Ground-state bootstrap of a soft mode with three components

On the whole of ℝ³, with ħ = 1, H = ½(p_x² + p_y² + p_z²) + V and
  V = −0.25(x² + y² + z²) − 0.25(x² + y² + z²)² + 0.25(x²y² + x²z² + y²z²) + 0.1(x² + y² + z²)³.
Bound the ground energy E₀ on both sides.

Bounds, including derived ones, are rounded outwards (lower ones down, upper ones up). Widths, growth factors and percentages come from the printed numbers, and keep two significant digits.

Expanded, V = 0.1x⁶ + 0.3x⁴y² + 0.3x⁴z² + 0.3x²y⁴ + 0.6x²y²z² + 0.3x²z⁴ + 0.1y⁶ + 0.3y⁴z² + 0.3y²z⁴ + 0.1z⁶ − 0.25x⁴ − 0.25x²y² − 0.25x²z² − 0.25y⁴ − 0.25y²z² − 0.25z⁴ − 0.25x² − 0.25y² − 0.25z². The ground state is invariant under z → −z, y → −y, x → −x, (y, z) → (z, y) and (x, y) → (y, x). The partial derivatives of V are
  V_x = 0.6x⁵ + 1.2x³y² + 1.2x³z² + 0.6xy⁴ + 1.2xy²z² + 0.6xz⁴ − x³ − 0.5xy² − 0.5xz² − 0.5x
  V_y = 0.6x⁴y + 1.2x²y³ + 1.2x²yz² + 0.6y⁵ + 1.2y³z² + 0.6yz⁴ − 0.5x²y − y³ − 0.5yz² − 0.5y
  V_z = 0.6x⁴z + 1.2x²y²z + 1.2x²z³ + 0.6y⁴z + 1.2y²z³ + 0.6z⁵ − 0.5x²z − 0.5y²z − z³ − 0.5z
Stationarity, ⟨[H, O]⟩ = 0, gives
  O = xp_x: ⟨p_x²⟩ = 0.6⟨x⁶⟩ + 1.2⟨x⁴y²⟩ + 1.2⟨x⁴z²⟩ + 0.6⟨x²y⁴⟩ + 1.2⟨x²y²z²⟩ + 0.6⟨x²z⁴⟩ − ⟨x⁴⟩ − 0.5⟨x²y²⟩ − 0.5⟨x²z²⟩ − 0.5⟨x²⟩
So E₀ = ⟨ε⟩, with ε = 0.4x⁶ + 1.2x⁴y² + 1.2x⁴z² + 1.2x²y⁴ + 2.4x²y²z² + 1.2x²z⁴ + 0.4y⁶ + 1.2y⁴z² + 1.2y²z⁴ + 0.4z⁶ − 0.75x⁴ − 0.75x²y² − 0.75x²z² − 0.75y⁴ − 0.75y²z² − 0.75z⁴ − 0.5x² − 0.5y² − 0.5z².

Every state has ⟨O†O⟩ ≥ 0, and the ground state also has ⟨O†[H, O]⟩ ≥ 0, as O cannot lower its energy. For O = ∂_x + W, with a polynomial W, these are ⟨P⟩ ≥ 0 and ⟨N⟩ ≥ 0, where
  P = xV_x + W² − W_x, N = ½V_xx − 2WV_x + 0.5|∇W|², and likewise in the other variables.

From below:
  O = ∂_x + 0.37x + 0.23x³ + 0.35xy² + 0.35xz²: P₁ = 0.6529x⁶ + 1.361x⁴y² + 1.361x⁴z² + 0.7225x²y⁴ + 1.445x²y²z² + 0.7225x²z⁴ − 0.8298x⁴ − 0.241x²y² − 0.241x²z² − 1.0531x² − 0.35y² − 0.35z² − 0.37
  O = ∂_y + 0.37y + 0.35x²y + 0.23y³ + 0.35yz²: P₂ = 0.7225x⁴y² + 1.361x²y⁴ + 1.445x²y²z² + 0.6529y⁶ + 1.361y⁴z² + 0.7225y²z⁴ − 0.241x²y² − 0.8298y⁴ − 0.241y²z² − 0.35x² − 1.0531y² − 0.35z² − 0.37
  O = ∂_z + 0.37z + 0.35x²z + 0.35y²z + 0.23z³: P₃ = 0.7225x⁴z² + 1.445x²y²z² + 1.361x²z⁴ + 0.7225y⁴z² + 1.361y²z⁴ + 0.6529z⁶ − 0.241x²z² − 0.241y²z² − 0.8298z⁴ − 0.35x² − 0.35y² − 1.0531z² − 0.37
  ε − 0.5P₁ − 0.5P₂ − 0.5P₃ = 0.07355x⁶ + 0.15825x⁴y² + 0.15825x⁴z² + 0.15825x²y⁴ + 0.2325x²y²z² + 0.15825x²z⁴ + 0.07355y⁶ + 0.15825y⁴z² + 0.15825y²z⁴ + 0.07355z⁶ − 0.3351x⁴ − 0.509x²y² − 0.509x²z² − 0.3351y⁴ − 0.509y²z² − 0.3351z⁴ + 0.37655x² + 0.37655y² + 0.37655z² + 0.555
This equals 0.536 + Σ vᵀGv, where the positive pivots of G's Gaussian elimination show that it is a sum of squares:
  v = (z², y², x², 1), G = [0.0025, 0.0023, 0.0023, −0.005925; 0.0023, 0.0025, 0.0023, −0.005925; 0.0023, 0.0023, 0.0025, −0.005925; −0.005925, −0.005925, −0.005925, 0.019], pivots ≈ 0.0025, 3.8×10⁻⁴, 3.0×10⁻⁴, 0.0042
  v = (xz², xy², x³, x), G = [0.04675, 0.03875, 0.055745, −0.1284; 0.03875, 0.04675, 0.055745, −0.1284; 0.055745, 0.055745, 0.07355, −0.1688; −0.1284, −0.1284, −0.1688, 0.3884], pivots ≈ 0.047, 0.015, 8.6×10⁻⁴, 5.7×10⁻⁴
  v = (yz², y³, x²y, y), G = [0.04675, 0.055745, 0.03875, −0.1284; 0.055745, 0.07355, 0.05575, −0.1688; 0.03875, 0.05575, 0.04676, −0.1284; −0.1284, −0.1688, −0.1284, 0.3884], pivots ≈ 0.047, 0.0071, 0.0018, 5.8×10⁻⁴
  v = (z³, y²z, x²z, z), G = [0.07355, 0.05575, 0.05575, −0.1688; 0.05575, 0.04676, 0.03875, −0.1284; 0.05575, 0.03875, 0.04676, −0.1284; −0.1688, −0.1284, −0.1284, 0.3884], pivots ≈ 0.074, 0.0045, 0.0018, 5.9×10⁻⁴
Hence E₀ ≥ 0.536.

From above:
  O = ∂_x + 2.6x: N₄ = −3.12x⁶ − 6.24x⁴y² − 6.24x⁴z² − 3.12x²y⁴ − 6.24x²y²z² − 3.12x²z⁴ + 6.7x⁴ + 4.4x²y² + 4.4x²z² + 0.3y⁴ + 0.6y²z² + 0.3z⁴ + 1.1x² − 0.25y² − 0.25z² + 3.13
  O = ∂_y + 2.6y: N₅ = −3.12x⁴y² − 6.24x²y⁴ − 6.24x²y²z² − 3.12y⁶ − 6.24y⁴z² − 3.12y²z⁴ + 0.3x⁴ + 4.4x²y² + 0.6x²z² + 6.7y⁴ + 4.4y²z² + 0.3z⁴ − 0.25x² + 1.1y² − 0.25z² + 3.13
  O = ∂_z + 2.6z: N₆ = −3.12x⁴z² − 6.24x²y²z² − 6.24x²z⁴ − 3.12y⁴z² − 6.24y²z⁴ − 3.12z⁶ + 0.3x⁴ + 0.6x²y² + 4.4x²z² + 0.3y⁴ + 4.4y²z² + 6.7z⁴ − 0.25x² − 0.25y² + 1.1z² + 3.13
  −ε − 0.15N₄ − 0.15N₅ − 0.15N₆ = 0.068x⁶ + 0.204x⁴y² + 0.204x⁴z² + 0.204x²y⁴ + 0.408x²y²z² + 0.204x²z⁴ + 0.068y⁶ + 0.204y⁴z² + 0.204y²z⁴ + 0.068z⁶ − 0.345x⁴ − 0.66x²y² − 0.66x²z² − 0.345y⁴ − 0.66y²z² − 0.345z⁴ + 0.41x² + 0.41y² + 0.41z² − 1.4085
This equals −1.5 + Σ vᵀGv:
  v = (z², y², x², 1), G = [0.0116, 0.0112, 0.0112, −0.02935; 0.0112, 0.0116, 0.0112, −0.02935; 0.0112, 0.0112, 0.0116, −0.02935; −0.02935, −0.02935, −0.02935, 0.0915], pivots ≈ 0.012, 7.9×10⁻⁴, 6.0×10⁻⁴, 0.015
  v = (xz², xy², x³, x), G = [0.07478, 0.068, 0.064615, −0.1706; 0.068, 0.07478, 0.064615, −0.1706; 0.064615, 0.064615, 0.068, −0.1783; −0.1706, −0.1706, −0.1783, 0.4687], pivots ≈ 0.075, 0.013, 0.0095, 0.0010
  v = (yz², y³, x²y, y), G = [0.07478, 0.064615, 0.068, −0.1706; 0.064615, 0.068, 0.06461, −0.1783; 0.068, 0.06461, 0.07477, −0.1706; −0.1706, −0.1783, −0.1706, 0.4687], pivots ≈ 0.075, 0.012, 0.010, 0.0010
  v = (z³, y²z, x²z, z), G = [0.068, 0.06461, 0.06461, −0.1783; 0.06461, 0.07477, 0.068, −0.1706; 0.06461, 0.068, 0.07477, −0.1706; −0.1783, −0.1706, −0.1706, 0.4687], pivots ≈ 0.068, 0.013, 0.010, 0.0010
Hence E₀ ≤ 1.5.

Give weight 1 to x, y and z and weight 3 to each momentum. Both conditions, for all O up to a total weight, and stationarity, for products of two such O, form a semidefinite program in the moments. Its least and greatest ⟨H⟩ bound E₀, and its duals are checked exactly. The width between the bounds is relative to the zero-point energy, E₀ − min V ≈ 1.37.

constraints | free moments | lower | upper | width | seconds
⟨V⟩ with position moments only | 6 | −0.7018 | none | — | 0.04
weight 3, without ⟨O†[H, O]⟩ ≥ 0 | 6 | 0.54 | none | — | 0.08
weight 3 (23 operators) | 8 | 0.54 | 1.39 | 0.62 | 0.1
weight 4 (47 operators) | 16 | 0.601 | 0.763 | 0.12 | 0.2
weight 5 (86 operators) | 26 | 0.6662 | 0.683 | 0.012 | 0.6
weight 6 (150 operators) | 40 | 0.67120 | 0.67201 | 5.9×10⁻⁴ | 1
weight 7 (249 operators) | 61 | 0.67149028 | 0.67149169 | 1.0×10⁻⁶ | 3
weight 8 (393 operators) | 88 | 0.67149092 | 0.67149094 | 1.5×10⁻⁸ | 12

Trial states give E₀ ≤ 0.746 (Hartree product) and E₀ ≤ 0.6714975 (24 oscillator states a variable). The bootstrap's upper bound passes the first at weight 5.

With constraints left out at weight 6, each bound's distance from the opposite end of the best interval, [0.67149092, 0.67149094], grows by the factor in brackets:

restriction | lower | upper
momenta appear in no product | 0.653 (×64) | 1.34 (×1300)
no O above weight 3 mixes three variables | 0.67083 (×2.3) | 0.6777 (×12)
⟨O†O⟩ only without momenta | 0.31 (×1200) | 0.85 (×340)
⟨O†[H, O]⟩ ≥ 0 only to weight 5, stationarity kept | 0.6662 (×18) | 0.6726 (×2.1)
⟨O†O⟩ only to weight 5 | 0.67109 (×1.4) | 0.6751 (×7.0)

The same constraints bound other means. The further columns are uncertified.

mean of | certified at weight 6 | a loose optimum at weight 3, without ⟨O†[H, O]⟩ ≥ 0 | Hartree product state
x² | [0.49544, 0.49630] | 0.4919 | 0.46
x²y² | [0.20428, 0.20481] | 0.21 | 0.21
x⁴ | [0.6421, 0.6442] | 0.7768 | 0.54
p_x² | [0.56541, 0.56610] | 0.52 | 0.58

The loose optimum has ⟨x⁴⟩/⟨x²⟩² = 3.21, while the true ratio is in [2.606, 2.625]. A Gaussian with variances 0.41, 0.41 and 0.41 gives E₀ ≤ 0.827, above the best upper bound by 11% of the zero-point energy. The harmonic approximation min V + ½Σω, with min V ≈ −0.702 and ω ≈ 1.02, 1.02, 2.48, gives 1.558, which is provably too high.